Sum-rule bounds on the π polarizability of chloroprene

Chloroprene, C₄H₅Cl, is the planar all-trans zigzag CH₂–C(Cl)–CH–CH₂, numbered 1 to 4 in that order, with Cl5 on C2. Its chain bonds lie in the yz plane at ±30° to +y, with the even atoms towards +z, and all its angles are 120°. It has C1–C2 = 1.35, C2–C3 = 1.47, C3–C4 = 1.35, C2–Cl5 = 1.75 and C–H = 1.09 Å. Ĥ is the Coulomb Hamiltonian of 6 π electrons (40 more are frozen) in 5 orbitals: π₁² π₂² π₃² of Hartree–Fock (RHF) in cc-pVDZ, and the 2 virtual π combinations closest to the STO-3G space. Its rounded integrals define a finite-basis problem, not the continuum one. Energies are in Eh, with totals counted from E(RHF) = −613.849 Eh. The Fock levels are π₁ −0.523 (53% on Cl5), π₂ −0.417 (40% on Cl5), π₃ −0.328 (35% on C1), π₄ 0.201 (34% on C1) and π₅ 0.358 (34% on C3). Percentages are uncertified weights of orbitals on atoms and, below, of vectors in excitations i → a of the RHF determinant (only the largest are listed).

ψ is the lowest of 50 ¹A′ states (in Cs). An excited state n, at ω above it, has strength s = |⟨n|Y|ψ⟩|², where Y sums the electrons' coordinates. Bound α_yy = 2Σs/ω, and likewise α_zz, in atomic units, from the sums m_k = Σsωᵏ, which are expectation values in ψ, and a sharp floor under ω. Bounds are rounded outwards. Widths are taken from the printed bounds; other table entries, intermediate steps and diagnostics use unrounded values.

Y takes ψ into 49 excited ¹A′ states, as 90% π₃ → π₄. The lowest (25% π₂ → π₄) has ω ≥ Δ = 0.332. Both ψ and Δ come from an untimed diagonalization, and are then verified. The sums are m₀ = 4.05066, m₁ = 1.65746, m₂ = 0.686449 and m₃ = 0.290484. Putting every ω at Δ gives Unsöld's α_yy ≤ 2m₀/Δ = 8.1013/0.332 ≈ 24.5. The mean is a₁ = m₁/m₀ = 0.40918, so by convexity α_yy ≥ 8.1013/0.40918 ≈ 19.79. With the variance b₁² = m₂/m₀ − a₁² ≈ 0.00204, the worst case is a 2×2 matrix with elements a₁, b₁ and a* that has one level at Δ. That needs a* = 0.332 + 0.00204/(0.40918 − 0.332) ≈ 0.3584, so α_yy ≤ 8.1013/(0.40918 − 0.00204/0.3584) ≈ 20.08. From m₃ the true element is a₂ ≈ 0.7550, and 8.1013/(0.40918 − 0.00204/0.7550) ≈ 19.930 is a lower bound again. In general the sums through m_2k fix k Lanczos steps, and α_yy = 2m₀/(a₁ − b₁²/(a₂ − b₂²/…)). As the derivatives of 1/ω alternate in sign, this is too low when cut off after a_k (Gauss), and too high when closed by the a* that puts a pole at Δ (Radau):
k | a_k | b_k | a* | α_yy ≥ | ≤ | width/middle
1 | 0.4092 | 0.04512 | 0.3584 | 19.79 | 20.08 | 1.5%
2 | 0.7550 | 0.2390 | 0.4761 | 19.930 | 19.956 | 0.13%
3 | 1.074 | 0.3373 | 0.5222 | 19.9401 | 19.9430 | 0.015%

The 3 steps take 0.2 ms. At k = 2, Gauss puts the rounded strengths 3.985 at 0.403 and 0.066 at 0.761, and Radau 0.338 at 0.332, 3.686 at 0.413 and 0.026 at 0.895. The uncertified spectrum's main lines are 3.81 at 0.400 (97% π₃ → π₄), 0.105 at 0.461 (58% π₂ → π₄) and 0.0592 at 0.568 (76% π₂ → π₅). Radau's pole at Δ gives 10% of its bound, but the real level only 0.023% of α_yy. The upper side has 55% of the unrounded slack. The oscillator strengths sum to 2m₁ = 3.31, against 6 active electrons.

Z takes ψ into 49 excited ¹A′ states, as 58% π₂ → π₅ and 31% π₃ → π₄. The lowest (25% π₂ → π₄) has ω ≥ Δ = 0.332. Here m₀ = 1.546, so α_zz ≤ 3.092/0.332 ≈ 9.32, and then:
k | a_k | b_k | a* | α_zz ≥ | ≤ | width/middle
1 | 0.5048 | 0.09114 | 0.3801 | 6.12 | 6.41 | 4.6%
2 | 0.5783 | 0.2537 | 0.6567 | 6.304 | 6.343 | 0.62%
3 | 1.334 | 0.3950 | 0.5623 | 6.3214 | 6.3265 | 0.081%

By each table's last row, the difference α_yy − α_zz lies in [13.6136, 13.6216], and its sign is settled at k = 1. At a frequency ν < 0.332, 2/ω becomes 1/(ω − ν) + 1/(ω + ν). At k = 3, the ν² coefficient of α_yy lies in [122.18, 122.44], and α_yy(ν) in:
ν | k = 1 | k = 2 | k = 3
0.1 | [21.05, 21.47] | [21.226, 21.273] | [21.2423, 21.2486]
0.2 | [26.0, 27.4] | [26.38, 26.60] | [26.430, 26.471]
0.3 | [42.8, 60.3] | [44.4, 49.1] | [44.7, 46.0]

Changing C2–Cl5 from 1.75 Å, with new orbitals:
C2–Cl5 | Δ | m₀ | a₁ | b₁ | α_yy at k = 1 | at k = 3
1.50 Å | 0.330 | 4.046 | 0.4086 | 0.0511 | [19.80, 20.16] | [19.9916, 19.9968]
1.90 Å | 0.331 | 4.047 | 0.4091 | 0.0440 | [19.78, 20.06] | [19.9216, 19.9242]
2.10 Å | 0.331 | 4.041 | 0.4087 | 0.0439 | [19.77, 20.05] | [19.9127, 19.9153]

So α_yy falls at each step from 1.50 Å to 2.10 Å.